Closing an energy window from both sides: 7 electrons in 6 orbitals of SeO⁺ at 2.65 Å

SeO⁺, with its nuclei 2.65 Å apart along z. We keep 7 electrons in 6 localized ROHF/def2-SVP orbitals of the doublet, and freeze the other 34. Filled in the mean field: 1 = pz(O), 2 = px(O), 3 = py(Se). Half filled: 4 = px(Se). Empty: 5 = py(O), 6 = pz(Se).

H = Σ h_pq E_pq + ½ Σ (pq|rs)(E_pq E_rs − δ_qr E_ps), where E_pq = a_p†a_q + b_p†b_q, and a and b annihilate up and down electrons. Our bounds are for this finite model, defined by these rounded integrals, with h_pq = h_qp, (pq|rs) = (qp|rs) = (rs|pq) and all others zero. All energies are in millihartree.
h11 = −3573, h22 = −3599, h33 = −2300, h44 = −2303, h55 = −3575, h66 = −2420, h16 = −228, h24 = 48, h35 = −78
(11|11) = 751, (11|22) = 704, (11|33) = 205, (11|44) = 204, (11|55) = 697, (11|66) = 264, (22|22) = 816, (22|33) = 191, (22|44) = 191, (22|55) = 727, (22|66) = 244, (33|33) = 445, (33|44) = 398, (33|55) = 192, (33|66) = 380, (44|44) = 455, (44|55) = 190, (44|66) = 384, (55|55) = 800, (55|66) = 243, (66|66) = 415
(12|12) = 39, (13|13) = 1, (14|14) = 1, (15|15) = 38, (16|16) = 41, (24|24) = 2, (25|25) = 40, (26|26) = 4, (34|34) = 26, (35|35) = 3, (36|36) = 25, (46|46) = 25, (56|56) = 4
(11|16) = 119, (11|24) = −22, (11|35) = 27, (22|16) = 115, (22|24) = −28, (22|35) = 29, (33|16) = −40, (33|24) = 7, (33|35) = −17, (44|16) = −40, (44|24) = 9, (44|35) = −14, (55|16) = 113, (55|24) = −24, (55|35) = 33, (66|16) = −34, (66|24) = 5, (66|35) = −9
(12|14) = −1, (12|26) = 9, (12|46) = −2, (13|15) = 2, (13|36) = −5, (13|56) = 1, (14|26) = −1, (14|46) = −5, (15|36) = −1, (15|56) = 9, (16|24) = −7, (16|35) = 8, (23|25) = 2, (23|34) = 1, (24|35) = −2, (25|45) = −2, (26|46) = 1, (34|45) = −2, (36|56) = −1

We want a narrow window on the energy E of the lowest doublet. Is the lower bound or the trial state more at fault? The variational 2-RDM (two-electron reduced density matrix) lower bound, or bootstrap, is a semidefinite program. Its unknowns are the one- and two-body moments (expectation values), and it minimizes ⟨H⟩ under conditions that the true state meets. The moments that it finds, the minimizer, need not be those of any state. They can be taken real, and averaged over spin rotations and the changes of orbitals' signs that leave H unchanged. For an open shell, averaging over rotations makes the program smaller but the bound weaker. We start with the sum rules ⟨N⟩ = 7, ⟨E_pq N⟩ = 7⟨E_pq⟩ and ⟨S²⟩ = ¾, and with ⟨O†O⟩ ≥ 0 for every O that removes two electrons (the P condition), adds two (Q) or moves one (G). At each step we try further conditions, going on to larger ones, up to a limit, if none gains much. We shortlist them by their results, and from that list keep the cheapest that gains at least nine tenths as much as the best. We then try some larger trial states, and take the smallest that would gain more than that condition did. As if full CI were out of reach, we allow at most 178 coefficients.

For orbital 1, say, α1 = a1†a1, β1 = b1†b1, α1′ = 1 − α1, n1 = E11, m1 = 2 − n1, q1 = n1 − 1, S1 is its spin, and z1 and s1 project on zero and single occupation. A configuration lists the number of electrons in each orbital. The upper bound comes from a cheap configuration-interaction (CI) trial state, here CI in the configurations 211111, 212101, 221011 and 111112, at −13545.114. Its main configurations, with their weights rounded down, are 211111 97.9%, 212101 1.0%, 221011 0.65%, 111112 0.30%. We start from the minimizer's likeliest configuration, and add others, now and later, in order of their gains in perturbation theory. Numbers are computed in floating point unless they are called proved. Proved bounds are rounded outwards. Unproved energies and gains can be off by 1 in their last digit, as we round them so that they add up. Working uses the printed numbers, an expectation value given without working uses the unrounded moments, and a 0 may be a small number rounded.

Step 1. P, Q and G give −13570.286, which leaves a gap of 25.172. We show a few of the moments, rounded, in units of 10⁻⁴. We mostly pick ones that differ a lot from the trial state's, or that a test below depends on.
moment | meaning | trial state | minimizer
m1 | holes in pz(O) | 30 | 6347
z2 | px(O) empty | 0 | 9
m2q4 | holes in px(O) times excess electrons in px(Se) | 0 | 1578
S1·S3 | spin correlation of pz(O) and py(Se) | 1 | −2759
S1·S6 | spin correlation of pz(O) and pz(Se) | 0 | −3605
E42 | an electron from px(O) to px(Se) | 933 | 1812
E61 | an electron from pz(O) to pz(Se) | 447 | −3631
Against the trial state, the minimizer changes the terms of H that move no electrons by +119.43. Among the others, it saves most on moving an electron from pz(O) to pz(Se) (−133.07).

Erdahl's T1 condition is ⟨O†O + OO†⟩ ≥ 0 for any sum O of products of three annihilators. The three-body terms cancel. T2 is like T1, but for products of a creator followed by two annihilators. The negative eigenvalues of the whole T1 matrix, over spin orbitals, add up to −15917 in those units, with most weight on products of the orbitals 346 (8%), 256 (7%), 236 (6%) and 335 (5%). Those of T2 add up to −93975, led by 1†16 (3%), 2†13 (2%), 3†26 (2%) and 5†34 (2%).

To find the numbered tests, we scan thousands of simple inequalities at the minimizer, and pick a few that it breaks, favouring short ones with a large estimated gain.

(1) An odd number of electrons in pz(O) and pz(Se) leaves a net spin. With Y = m1 + 2 m2 − 2 q4 − q6 − 2 and T = S1 + S6, Y + 2Tz is odd, so its square is at least 1, and averaging over rotations gives 3Y² + 4T² ≥ 3.
⟨Y²⟩ = ⟨9 − 3 m1 − 4 m2 + 8 q4 + 4 q6 + 2 z1 + 8 z2 − 4 s4 − s6 + 4 m1m2 − 4 m1q4 − 2 m1q6 − 8 m2q4 − 4 m2q6 + 4 q4q6⟩ = 90000 − 3(6347) − 4(6779) + 8(579) + 4(−1590) + 2(208) + 8(9) − 4(9170) − 7130 + 4(3988) − 4(−137) − 2(1538) − 8(1578) − 4(−1338) + 4(−662) = 2297
⟨T²⟩ = ⟨¾ s1 + ¾ s6 + 2 S1·S6⟩ = ¾(5931) + ¾(7130) + 2(−3605) ≈ 2586
⟨3Y² + 4T² − 3⟩ = 3(2297) + 4(2586) − 30000 = −12765, which is impossible. The trial state gives 0.

(2) X = m2 − q4, or 3 less the electrons in px(O) and px(Se), takes integer values, so X² ≥ X.
⟨X⟩ = ⟨m2 − q4⟩ = 6779 − 579 = 6200
⟨X²⟩ = ⟨1 + m2 + 2 z2 − s4 − 2 m2q4⟩ = 10000 + 6779 + 2(9) − 9170 − 2(1578) = 4471
⟨½X(X − 1)⟩ = ½(4471) − ½(6200) = −864.5, which is impossible. The trial state gives 0.

Braces limit O to some orbitals. Three sets in braces give the orbitals for each of O's three factors. Doublet or quartet limits O to that spin.
A condition's cost is its number of Lagrange multipliers: one for an equation or inequality, and r(r + 1)/2 for each spin block with r rows, which makes 2034 for P, Q and G. Its least eigenvalue is that of its matrix at the current minimizer, in the moments' units, with a row for each distinct product of operators. Its gain is the rise in the bound when we add it and solve again.
To search for good orbitals for a type of condition, we estimate the gains of many choices, solve with up to three of the most promising, and list the best. Other candidates may just take the orbitals of a numbered test. In all we solve with 10 conditions, and list 5.
condition | cost | least eigenvalue | gain
(1) alone | 1 | – | 0.193
(2) for every choice of orbitals | 15 | – | 1.505
T1 on {3,4,5} | 37 | −343 | 0.252
T2 on {1,2,4,6}†{3}{3,5} | 88 | −644 | 0.451
doublet T2 on {3,5}†{2,4}{2,6} | 105 | −721 | 0.344
We keep (2) for every choice of orbitals, and the gap falls to 23.667.

We can also lower the upper bound. The trial state has 14 coefficients, one for each spin-adapted configuration, and we try some with more.
trial state | coefficients | fall in energy
the same CI with 210121 and 110122 added | 18 | 0.743
the same CI with 210121, 110122, 112102 and 222001 added | 21 | 0.897
the same CI with 210121, 110122, 112102, 222001, 121012, 201211, 200221 and 101212 added | 28 | 1.021
CI with a fixed number of electrons in each group of orbitals (2 in {1,6}, 3 in {2,5}, 2 in {3,4}) | 34 | −1.692
The condition gained more, so the trial state stays.

Step 2.
moment | meaning | trial state | minimizer
m1 | holes in pz(O) | 30 | 6041
q4 | excess electrons in px(Se) | −65 | 494
m1q4 | holes in pz(O) times excess electrons in px(Se) | 0 | −349
S1·S6 | spin correlation of pz(O) and pz(Se) | 0 | −3791
E61 | an electron from pz(O) to pz(Se) | 447 | −3387

The negative eigenvalues of T1 add up to −12871, led by 446 (6%), 335 (5%), 244 (5%) and 246 (5%). Those of T2 add up to −78663, led by 1†16 (3%), 1†13 (2%), 3†26 (2%) and 1†36 (2%).

(3) An orbital that is empty or doubly occupied acts as a spin ½ (Anderson's pseudospin), which adding a pair flips. W = ¼[(n1 − 1)(n4 − 1) + (E14² + E41²)] is a product of the pseudospins of pz(O) and px(Se). It is ¼ or −¾ if neither is singly occupied, and otherwise 0. So W ≤ ¼(1 − s4).
⟨¼(1 − s4) − W⟩ = ⟨¼ − ¼ q4 − ¼ s4 + ¼ m1q4 − ½ E41²⟩ = 2500 − ¼(494) − ¼(9258) + ¼(−349) − ½(115) ≈ −83, which is impossible. The trial state gives 33. Mixing in 83/116 ≈ 72% of the trial state would repair it, so alone it can close at most that much of the gap.

(4) The spin of pz(O) can't pair fully with py(Se), px(Se) and pz(Se) at once. They have spin j ≤ 3/2, and its product with a spin ½ is at least −(j + 1)/2. So S1·(S3 + S4 + S6) ≥ −(5/4) s1.
⟨(5/4) s1 + S1·S3 + S1·S4 + S1·S6⟩ = (5/4)(5804) + (−2496) + (−1977) + (−3791) = −1009, which is impossible. The trial state gives 41.

We can ask that a few orbitals have a positive reduced density matrix, with only the electron numbers and spins that the other orbitals can complete. Its higher moments are new unknowns, shared with any other condition on those orbitals. A density matrix has a row for each allowed state. Higher moments are chosen to make the least eigenvalue as large as possible, even where kept conditions share them.
We solve with 13 conditions, and list 8.
condition | cost | least eigenvalue | gain
(4) alone | 1 | – | 0.141
(3) alone | 1 | – | 0.048
(3) for every choice of orbitals | 30 | – | 0.048
doublet T2 on {1,6}†{2,4}{2,4} | 36 | −522 | 0.500
T2 on {1,6}†{2,4}{2,4} | 39 | −522 | 0.500
T2 on {1,2,4,6}†{3}{3,5} | 88 | −277 | 0.171
density matrices of {1,3,6} and {1,4,6} | 208 | −43 | 2.469
T1 on {1,3,5,6} | 220 | −454 | 0.829
We keep the density matrices of {1,3,6} and {1,4,6}, and the gap falls to 21.198.

trial state | coefficients | fall in energy
the same CI with 210121 and 110122 added | 18 | 0.743
the same CI with 210121, 110122, 112102 and 222001 added | 21 | 0.897
the same CI with 210121, 110122, 112102, 222001, 121012, 201211, 200221 and 101212 added | 28 | 1.021
CI with at most one singly occupied orbital | 60 | −137.791
The condition gained more, so the trial state stays.

Step 3.
moment | meaning | trial state | minimizer
m1 | holes in pz(O) | 30 | 5818
m1q5 | holes in pz(O) times excess electrons in py(O) | 0 | 3664
S5·S6 | spin correlation of py(O) and pz(Se) | −3825 | −188
E61 | an electron from pz(O) to pz(Se) | 447 | −3068
E21E64 | electrons from pz(O) to px(O) and from px(Se) to pz(Se) | 0 | 1947
Against the trial state, the minimizer changes the terms of H that move no electrons by +103.30. Among the others, it saves most on moving an electron from pz(O) to pz(Se) (−111.39).

The negative eigenvalues of T1 add up to −10734, led by 356 (7%), 456 (6%), 244 (6%) and 335 (6%). Those of T2 add up to −59864, led by 1†16 (3%), 1†36 (2%), 5†46 (2%) and 4†56 (2%).

(5) This tests the amplitude for moving two electrons from pz(O) and px(Se) to px(O) and pz(Se) with the T1 operators u = a1a4b6, v = a1b4a6 and w = a2a6b6, writing (u,v) for ⟨u†v + vu†⟩.
(u,u) = ⟨α1α4β6 + α1′α4′β6′⟩ = ⟨¼ + ¼ q4 + ¼ q6 − ¼ m1q4 − ¼ m1q6 + ¼ q4q6 + ⅓ S1·S4 − ⅓ S1·S6 − ⅓ S4·S6⟩ = 1714
(v,v) = ⟨α1β4α6 + α1′β4′α6′⟩ = ⟨¼ + ¼ q4 + ¼ q6 − ¼ m1q4 − ¼ m1q6 + ¼ q4q6 − ⅓ S1·S4 + ⅓ S1·S6 − ⅓ S4·S6⟩ = 1076
(w,w) = ⟨α2α6β6 + α2′α6′β6′⟩ = ⟨½ + ½ q6 − ½ s6 − ½ m2q6⟩ = 1056
(u,v) = ⟨−a4†b6†b4a6⟩ = ⟨⅔ S4·S6⟩ = 1123
(u,w) = ⟨a2†a6†a4a1⟩ = ⟨⅙ E21E64 − ⅙ E61E24⟩ = 1038
(v,w) = ⟨−a2†b6†b4a1⟩ = ⟨−⅓ E21E64 − ⅙ E61E24⟩ = 65
For O = 4u − 4v − 3w, (O,O) = 16(1714) + 16(1076) + 9(1056) − 32(1123) − 24(1038) + 24(65) = −5144, which is impossible. The trial state gives 1254.

(6) X = m1 − q5 − q6, or 4 less the electrons in pz(O), py(O) and pz(Se), takes integer values, so X² ≥ X.
⟨X⟩ = ⟨m1 − q5 − q6⟩ = 5818 − 3873 − (−1161) = 3106
⟨X²⟩ = ⟨2 + m1 + 2 z1 − s5 − s6 − 2 m1q5 − 2 m1q6 + 2 q5q6⟩ = 20000 + 5818 + 2(137) − 5926 − 7615 − 2(3664) − 2(630) + 2(−595) = 2773
⟨½X(X − 1)⟩ = ½(2773) − ½(3106) = −166.5, which is impossible. The trial state gives 0.

We solve with 25 conditions, and list 9. From a long list like this one we also drop some at random, but never the best of all.
condition | cost | least eigenvalue | gain
(6) for every choice of orbitals | 20 | – | 0.037
density matrix of {1,5,6} | 104 | −7.4 | 0.230
T1 on {1,2,4,6} | 220 | −429 | 0.546
T1 on {1,3,5,6} | 220 | −494 | 0.783
density matrices of {2,3,4}, {3,4,5} and {3,5,6} | 312 | −35 | 0.996
T1 on {1,3,4,5,6} | 875 | −545 | 1.140
density matrices of {1,3,5,6} and {2,3,4,5} | 1692 | −27 | 5.494
all of T1 | 2695 | −926 | 2.870
T2 on {1,2,3,4,5}†{1,3,6}{3,4,6} | 2950 | −600 | 1.288
We keep the density matrices of {1,3,5,6} and {2,3,4,5}, and the gap falls to 15.704.

trial state | coefficients | fall in energy
the same CI with 210121 and 110122 added | 18 | 0.743
the same CI with 210121, 110122, 112102 and 222001 added | 21 | 0.897
the same CI with 210121, 110122, 112102, 222001, 121012, 201211, 200221 and 101212 added | 28 | 1.021
The condition gained more, so the trial state stays.

Step 4. The unit is now 10⁻³.
moment | meaning | trial state | minimizer
m1 | holes in pz(O) | 3 | 595
q6 | excess electrons in pz(Se) | 3 | −117
S1·S6 | spin correlation of pz(O) and pz(Se) | 0 | −316
E61 | an electron from pz(O) to pz(Se) | 45 | −300
E21E64 | electrons from pz(O) to px(O) and from px(Se) to pz(Se) | 0 | 177

The negative eigenvalues of T1 add up to −320, led by 246 (16%), 236 (12%), 266 (9%) and 166 (8%). Those of T2 add up to −2006, led by 1†16 (6%), 2†46 (4%), 1†46 (4%) and 1†14 (3%).

(7) This tests the amplitude for moving two electrons from pz(O) and px(Se) to px(O) and pz(Se) with the T1 operators u = a1a4b4, v = a2a4b6 and w = a2b4a6.
(u,u) = ⟨α1α4β4 + α1′α4′β4′⟩ = ⟨½ + ½ q4 − ½ s4 − ½ m1q4⟩ = 42
(v,v) = ⟨α2α4β6 + α2′α4′β6′⟩ = ⟨¼ + ¼ q4 + ¼ q6 − ¼ m2q4 − ¼ m2q6 + ¼ q4q6 + ⅓ S2·S4 − ⅓ S2·S6 − ⅓ S4·S6⟩ = 93
(w,w) = ⟨α2β4α6 + α2′β4′α6′⟩ = ⟨¼ + ¼ q4 + ¼ q6 − ¼ m2q4 − ¼ m2q6 + ¼ q4q6 − ⅓ S2·S4 + ⅓ S2·S6 − ⅓ S4·S6⟩ = 254
(u,v) = ⟨a2†b6†b4a1⟩ = ⟨⅓ E21E64 + ⅙ E61E24⟩ = 16
(u,w) = ⟨−a2†a6†a4a1⟩ = ⟨−⅙ E21E64 + ⅙ E61E24⟩ = −72
(v,w) = ⟨−a4†b6†b4a6⟩ = ⟨⅔ S4·S6⟩ = 117
For O = 3u − 2v + 2w, (O,O) = 9(42) + 4(93) + 4(254) − 12(16) + 12(−72) − 8(117) = −226, which is impossible. The trial state gives 27.9.

T2′ extends T2 by letting each of its two squares add its own single annihilators, on any of the same orbitals, to O.
We solve with 15 conditions, and list 9.
condition | cost | least eigenvalue | gain
(7) alone | 1 | – | 0.135
T1 on {4}{1,2}{4,6} | 24 | −18 | 0.156
T2 on {1,2,4}†{1,2,4}{2,4,6} | 1074 | −66 | 0.756
quartet T2 on {1,2,3,4,6} | 1275 | −33 | 0.244
all of T1 | 2695 | −42 | 1.081
T2′ on {1,2,4,6} | 2928 | −88 | 1.218
quartet T2 | 4095 | −38 | 1.332
T2 on {1,2,3,4,5,6}†{4,6}{1,2,3,4,5} | 8040 | −61 | 1.914
all of T2 | 27531 | −93 | 3.443
We keep all of T2, and the gap falls to 12.261.

trial state | coefficients | fall in energy
the same CI with 210121 and 110122 added | 18 | 0.743
the same CI with 210121, 110122, 112102 and 222001 added | 21 | 0.897
the same CI with 210121, 110122, 112102, 222001, 121012, 201211, 200221 and 101212 added | 28 | 1.021
The condition gained more, so the trial state stays.

We stop here, as the conditions have grown too costly.

These four additions cost 29446. Leaving out each addition in turn would lose 0.000, 0.819, 2.885 and 3.443. So (2) for every choice of orbitals could now be dropped. For comparison, with the last trial state, P, Q and G would leave 21.704 with all of T1 at a cost of 2695, or 16.999 with all of T2′ at a cost of 30201.

For the member of the multiplet with Sz = S, which S₊ annihilates, instead of the average over rotations, P, Q and G alone would cost 5772 and leave an energy gap of 21.828.

For the conditions that we kept, the Lagrange multipliers write H as a constant plus terms with nonnegative expectation values (a sum-of-squares certificate, too long to print). Rounding them and the trial state, checking in exact arithmetic and rounding the result outwards proves −13557.376 ≤ E ≤ −13545.113.
Evaluating the certificate in the trial state shows where the remaining gap is, rounded so as to add up: 0.141 in Q, 7.126 in G, 0.310 in the density matrices of {1,3,6} and {1,4,6}, 0.766 in the density matrices of {1,3,5,6} and {2,3,4,5} and 3.918 in all of T2. The other conditions have under 0.001 each. Full CI, which is affordable here, gives −13550.781, so 5.667 of the gap is the trial state's own error.